Two-electron density-matrix bounds for doublet KGe, (5e, 8o)

The bond length is set to 3.37 Å. H is the Coulomb Hamiltonian of 5 electrons in the 8 natural orbitals of a ²B₁ CASSCF/def2-SVP solution, with 23 inner orbitals (12 a₁, 1 a₂, 5 b₁, 5 b₂) kept full. This finite model is defined by its integrals in double precision, and its lower bounds say nothing about the continuum.

Orbitals (C2v labels; main atomic weights; outer means beyond the valence shells):
1 (a₁): Ge 4sσ
2 (a₁): σ; Ge 4p 71%, K 4s 27%
3 (b₁): Ge 4pπ
4 (a₁): σ*; K 4s 64%, Ge 4p 29%
5 (b₂): Ge 4pπ
6 (b₁): outer Ge dπ
7 (a₁): outer Ge d
8 (b₂): outer Ge dπ

The determinant Φ with occupations |22100000⟩ and unpaired spins up lies at −2674.1212 hartree. E is H's lowest doublet eigenvalue, in millihartree (mEh) from there, and −E will be called the correlation energy. How closely does each positivity condition bound E, and what does it forbid?

Energy bounds are rounded outwards (lower ones down, upper ones up). The gaps and percentages that follow come from the printed numbers, and are rounded down where marked ≥.

⟨H⟩ is linear in the one- and two-electron density matrices (the moments), so its minimum under conditions that every state obeys is a lower bound, here certified in interval arithmetic. The minimizing moments are called the optimum. With annihilators a, occupations n = a†a and their total N, ⟨B†B⟩ ≥ 0 for any linear combination B of monomials aa (D), a†a† (Q) or a†a (G). For aaa (T1) or a†aa (T2), the three-electron terms cancel in ⟨B†B + BB†⟩ ≥ 0. With S_z = S = 1/2, the sum rules are ⟨X(N↑ − 3)⟩ = ⟨X(N↓ − 2)⟩ = ⟨XS₊⟩ = 0 for X = 1 or a†a. They fix 3 ↑↑, 6 ↑↓ and 1 ↓↓ electron pairs, and 10, 30 and 15 hole pairs. The 876 distinct moments fill blocks of these sizes.
operators | A₁ | A₂ | B₁ | B₂
D, Q, ΔS_z = 0 | 24 | 8 | 16 | 16
D, Q, ΔS_z = ±1 | 8 | 4 | 8 | 8
G, ΔS_z = 0 | 48 | 16 | 32 | 32
G, ΔS_z = ±1 | 24 | 8 | 16 | 16
T1, ΔS_z = ±1/2 | 64 | 48 | 56 | 56
T1, ΔS_z = ±3/2 | 12 | 16 | 14 | 14
T2, ΔS_z = ±1/2 | 224 | 144 | 184 | 184
T2, ΔS_z = ±3/2 | 64 | 48 | 56 | 56

H couples Φ by V = 59 mEh to a function with occupations |20120000⟩ that lies Δ = 248 above it, so those two alone reach about Δ/2 − √(V² + Δ²/4) = −13. Full CI (252 ²B₁ functions) gives a state Ψ with the leading weights |22100000⟩ 0.896, |20120000⟩ 0.041, |21110000⟩ 0.013, |02102000⟩ 0.013, |11101001⟩ 0.0084, |12100010⟩ 0.0039 and occupations 1.944, 1.867, 0.999, 0.106, 0.046, 0.013, 0.012, 0.012. Ψ proves E ≤ −58.551 and is numerically exact, so a lower bound's gap to that is its own slack. Among cheaper upper bounds, CISD (60 functions) gives −55.7, CISDT (154 functions) gives −57.05 and CISDTQ (233 functions) gives −58.540, with excitations counted by orbital occupations.

In the ladder, Pauli caps each spin orbital at one electron. An eigenvalue is the least value of a condition's mean square over B with coefficients of norm 1, and the last column has those below −10⁻⁵ of the next two conditions, at each optimum.
conditions | E ≥ | gap | gap over −E | seconds | eigenvalues
D | −739 | 680.449 | 1162% | 0.6 | Q −1.2, G −2.9
D+Pauli | −555 | 496.449 | 848% | 0.6 | Q −0.73, G −2.0
DQ | −208.5 | 149.949 | 256% | 0.6 | G −0.36, T1 −0.18
DG | −72.77 | 14.219 | 24% | 0.8 | Q −0.034, T1 −0.039
DQG | −70.10 | 11.549 | 20% | 0.9 | T1 −0.012, T2 −0.022
DQG+T1 | −67.72 | 9.169 | 16% | 1.6 | T2 −0.010
DQG+T2 | −58.922 | 0.371 | 0.63% | 7.4 | –
DQG+T1+T2 | −58.922 | 0.371 | 0.63% | 7.7 | –

D alone lets orbital 1 [Ge 4sσ] hold 2.41 electrons, and Pauli closes 27% of the D gap.

The D+Pauli optimum violates Q, for example on orbitals 1 [Ge 4sσ] and 2 [σ]. Take B₁ = a†₁↑a†₁↓ and B₂ = a†₂↑a†₂↓.
rounded mean of | Ψ | D+Pauli
B₁†B₁ = (1−n₁↑)(1−n₁↓) = 1 − n₁↑ − n₁↓ + n₁↑n₁↓ | 0.016 | 0.665
B₂†B₂ = (1−n₂↑)(1−n₂↓) = 1 − n₂↑ − n₂↓ + n₂↑n₂↓ | 0.050 | 0.434
B₁†B₂ = a₁↓a₁↑a†₂↑a†₂↓ = a†₂↑a†₂↓a₁↓a₁↑ | 0.013 | −1.108
In the last column the cross term's size exceeds the Cauchy–Schwarz limit √(0.665×0.434) = 0.537. For B = B₁ + B₂, ⟨B†B⟩ = 0.665 + 0.434 − 2×1.108 = −1.117, against 0.092 in Ψ. In all, Q closes 70% of the D+Pauli gap. Imposing this 2×2 block alone gives E ≥ −525, or 8.7% of the gain from Q. All of Q on these 2 orbitals gives E ≥ −503, or 15% of that gain.

The DQ optimum violates G, for example on orbitals 1 [Ge 4sσ] and 2 [σ]. For B = a†₁↑a₂↑, B†B = (1−n₁↑)n₂↑ = n₂↑ − n₁↑n₂↑ has the mean 0.021 in Ψ, but −0.076 in that optimum. In all, G closes 92% of the DQ gap. Imposing this inequality alone gives E ≥ −207.1, or 1.0% of the gain from G. All of G on these 2 orbitals gives E ≥ −206.4, or 1.5% of that gain.

The DG optimum violates Q, for example on orbitals 1 [Ge 4sσ], 2 [σ], 4 [σ*] and 5 [Ge 4pπ]. Take B₁ = a†₅↑a†₅↓, B₂ = a†₂↓a†₄↑ and B₃ = a†₁↑a†₁↓.
rounded mean of | Ψ | DG
B₁†B₁ = (1−n₅↑)(1−n₅↓) = 1 − n₅↑ − n₅↓ + n₅↑n₅↓ | 0.973 | 0.923
B₂†B₂ = (1−n₂↓)(1−n₄↑) = 1 − n₂↓ − n₄↑ + n₂↓n₄↑ | 0.017 | 0.067
B₃†B₃ = (1−n₁↑)(1−n₁↓) = 1 − n₁↑ − n₁↓ + n₁↑n₁↓ | 0.016 | 0.027
B₁†B₂ = a₅↓a₅↑a†₂↓a†₄↑ = a†₂↓a†₄↑a₅↓a₅↑ | 0.003 | 0.000
B₁†B₃ = a₅↓a₅↑a†₁↑a†₁↓ = a†₁↑a†₁↓a₅↓a₅↑ | −0.115 | −0.161
B₂†B₃ = a₄↑a₂↓a†₁↑a†₁↓ = a†₁↑a†₁↓a₄↑a₂↓ | 0.001 | 0.025
For B = B₁ − 2B₂ + 5B₃, the last column gives ⟨B†B⟩ = 0.923 + 4×0.067 + 25×0.027 − 4×0.000 − 10×0.161 − 20×0.025 = −0.244, against 0.259 in Ψ. In all, Q closes 19% of the DG gap. Imposing this 3×3 block alone gives E ≥ −72.51, or 9.7% of the gain from Q. All of Q on these 4 orbitals gives E ≥ −71.73, or 39% of that gain.

The DQG optimum violates T1, for example on orbitals 1 [Ge 4sσ], 5 [Ge 4pπ] and 6 [outer Ge dπ]. For B = a₆↑a₅↑a₁↓ (braces are anticommutators), {B†, B} = n₁↓n₅↑n₆↑ + (1−n₁↓)(1−n₅↑)(1−n₆↑) = 1 − n₁↓ − n₅↑ − n₆↑ + n₁↓n₅↑ + n₁↓n₆↑ + n₅↑n₆↑ has the mean 0.012 in Ψ, but −0.004 in that optimum. In all, T1 closes 21% of the DQG gap. Imposing this inequality alone gives E ≥ −70.08, or 0.8% of the gain from T1. All of T1 on these 3 orbitals gives E ≥ −70.01, or 3.8% of that gain.

The DQG optimum violates T2, for example on orbitals 1 [Ge 4sσ] and 3, 5 [Ge 4pπ]. For B = a†₃↑a₅↓a₁↓, {B†, B} = n₁↓(1−n₃↑)n₅↓ + (1−n₁↓)n₃↑(1−n₅↓) = n₃↑ − n₁↓n₃↑ + n₁↓n₅↓ − n₃↑n₅↓ has the mean 0.009 in Ψ, but −0.007 in that optimum. In all, T2 closes 97% of the DQG gap. Imposing this inequality alone gives E ≥ −70.06, or 0.4% of the gain from T2. All of T2 on these 3 orbitals gives E ≥ −70.03, or 0.6% of that gain.

The DQG+T1 optimum violates T2, for example on orbitals 1 [Ge 4sσ] and 2 [σ]. For B = a†₁↓a₂↑a₁↑, {B†, B} = n₁↑(1−n₁↓)n₂↑ + (1−n₁↑)n₁↓(1−n₂↑) = n₁↓ − n₁↑n₁↓ + n₁↑n₂↑ − n₁↓n₂↑ has the mean 0.007 in Ψ, but −0.003 in that optimum. In all, T2 closes 96% of the DQG+T1 gap. Imposing this inequality alone gives E ≥ −67.70, or 0.2% of the gain from T2. All of T2 on these 2 orbitals gives E ≥ −67.69, or 0.3% of that gain.

The optima's moments, here and above, are uncertified. In this selection, n with no arrow counts both spins, and S is an orbital's spin.
rounded mean of | Ψ | DQG+T1+T2 | DQG+T1 | DQG | DQ
n₁ | 1.944 | 1.943 | 1.934 | 1.933 | 1.801
n₂ | 1.867 | 1.863 | 1.812 | 1.801 | 1.456
n₃ | 0.999 | 0.999 | 0.993 | 0.996 | 0.953
n₄ | 0.106 | 0.108 | 0.126 | 0.127 | 0.197
n₅ | 0.046 | 0.048 | 0.087 | 0.091 | 0.332
n₆ | 0.013 | 0.014 | 0.017 | 0.019 | 0.094
n₇ | 0.012 | 0.013 | 0.016 | 0.017 | 0.084
n₈ | 0.012 | 0.013 | 0.016 | 0.017 | 0.082
a†₄↑a†₄↓a₂↓a₂↑ | −0.196 | −0.197 | −0.201 | −0.203 | −0.156
a†₅↑a†₅↓a₁↓a₁↑ | −0.115 | −0.117 | −0.130 | −0.138 | −0.233
a†₅↑a†₅↓a₂↓a₂↑ | −0.060 | −0.061 | −0.038 | −0.049 | 0.064
S₁·S₂ | −0.009 | −0.010 | −0.009 | −0.006 | 0.025
S₂·S₃ | −0.008 | −0.009 | −0.014 | −0.014 | −0.034

So −58.922 ≤ E ≤ −58.551. CISD provably holds at least 55.7/70.10 ≥ 79.4% of the correlation energy by DQG, and 55.7/58.922 ≥ 94.5% by DQG+T1+T2.